Rydberg blockade on a king's graph with vacancies (22 atoms), at detuning Δ = 1

22 atoms sit on a square grid of spacing 1 (dots are empty):
  1  2  .  3  4
  5  6  7  8  9
 10 11 12 13  .
 14 15 16  . 17
 18 19 20 21 22
A radius of 1.6 blockades 55 pairs. No such pair may be doubly excited. In units of half the Rabi frequency, H = −Σ σˣᵢ − Δk on the allowed configurations, where k counts excited atoms and Δ = 1. Bound the lowest energy E₀.

Bounds, including those on Hψ/ψ, ⟨k⟩ and the cliques' levels, are rounded outwards (lower ones down, upper ones up). Widths come from the printed bounds.

Keeping the blockade only inside the cliques {1,2,5,6}, {3,4,9}, {7,8,12,13}, {10,11,14}, {15,16,19,20}, {17,21,22}, {18} enlarges the space, which can only lower the energy. Each clique is then a superatom whose drive grows as √size, with lowest level −(1 + √(1 + 4×4))/2 > −2.562, −(1 + √(1 + 4×3))/2 > −2.303 and −(1 + √(1 + 4×1))/2 > −1.619, so E₀ ≥ −3×2.562 − 3×2.303 − 1.619 = −16.214.

Off-diagonal elements are ≤ 0, so E₀ ≥ min Hψ/ψ for any ψ > 0 (Barta). The N(k) configurations with k excitations leave at most F(k) atoms free to be excited. Take ψ = 0.75ᵏ. Then Hψ/ψ (last column) is lowest for an excited set that leaves the most free:
k | N | such a set | its free atoms | F | −k/0.75 − k − 0.75F ≥
0 | 1 | {} | {1…22} | 22 | −16.5
1 | 22 | {22} | {1…16,18,19,20} | 19 | −16.59
2 | 176 | {1,22} | {3,4,7…16,18,19,20} | 15 | −15.92
3 | 651 | {18,20,22} | {1…13} | 13 | −16.75
4 | 1153 | {1,10,18,20} | {3,4,7,8,9,12,13,17,22} | 9 | −16.09
5 | 912 | {1,10,18,20,22} | {3,4,7,8,9,12,13} | 7 | −16.92
6 | 288 | {1,4,10,18,20,22} | {7,12,13} | 3 | −16.25
7 | 28 | {1,3,10,12,17,18,20} | {} | 0 | −16.34
So this ψ gives E₀ ≥ −16.92. From above, ψ = 0.75ᵏ weights the rows by N×0.5625ᵏ ≈ 1, 12.4, 55.7, 116, 115, 51.4, 9.12, 0.499. The unrounded weights give ⟨k⟩ ≥ 3.454, so E₀ ≤ −(1 + 2/0.75)⟨k⟩ ≤ −12.66.

Now let ψ be any function of k. Barta gives E₀ ≥ −16.47 if every ratio r(k) = ψ(k+1)/ψ(k) has F(k)r(k) ≤ 16.47 − k − k/r(k−1). Rounding each down:
  r(0) = 16.47/22 → 0.748
  r(1) = (16.47 − 1 − 1/0.748)/19 → 0.743
  r(2) = (16.47 − 2 − 2/0.743)/15 → 0.785
  r(3) = (16.47 − 3 − 3/0.785)/13 → 0.742
  r(4) = (16.47 − 4 − 4/0.742)/9 → 0.786
  r(5) = (16.47 − 5 − 5/0.786)/7 → 0.729
  r(6) = (16.47 − 6 − 6/0.729)/3 → 0.746
and finally 16.47 − 7 − 7/0.746 ≈ 0.087 ≥ 0. This is a tridiagonal eigenproblem with squared off-diagonals (k+1)F(k) = 22, 38, 45, 52, 45, 42, 21. Rayleigh's upper bound replaces F(k) by its mean (k+1)N(k+1)/N(k), giving 22, 2²×176/22 ≈ 32.0, 3²×651/176 ≈ 33.3, 4²×1153/651 ≈ 28.3, 5²×912/1153 ≈ 19.8, 6²×288/912 ≈ 11.4, 7²×28/288 ≈ 4.76.

Barta's and Rayleigh's bounds, each optimized separately, with parameters counted after symmetry and widths relative to the 6.4931 that driving provably gains below −7:
  ψ(k), from the two tridiagonal eigenvalues (7 parameters): [−16.4623, −12.7341], 57%
  a factor per excited atom (22 parameters, 0.2 s): [−15.2726, −13.4287], 28%
  × a function of k (28 parameters, 0.2 s): [−14.7153, −13.4396], 20%
  × a factor per free atom (46 parameters, 0.8 s): [−13.8338, −13.4857], 5.4%
  × pair factors at distance 2 in the blockade graph (106 parameters, 4 s): [−13.6781, −13.4884], 2.9%
  eigenvector (all 3231 configurations): [−13.4932, −13.4931]

Elsewhere ψ(k) gives [−4.70, −4.29] at Δ = −4, [−12.41, −9.78] at Δ = 0, [−21.37, −16.99] at Δ = 2 and [−141.05, −140.23] at Δ = 20. For large Δ the ends approach −7Δ − 21/Δ and −7Δ − 4.76/Δ.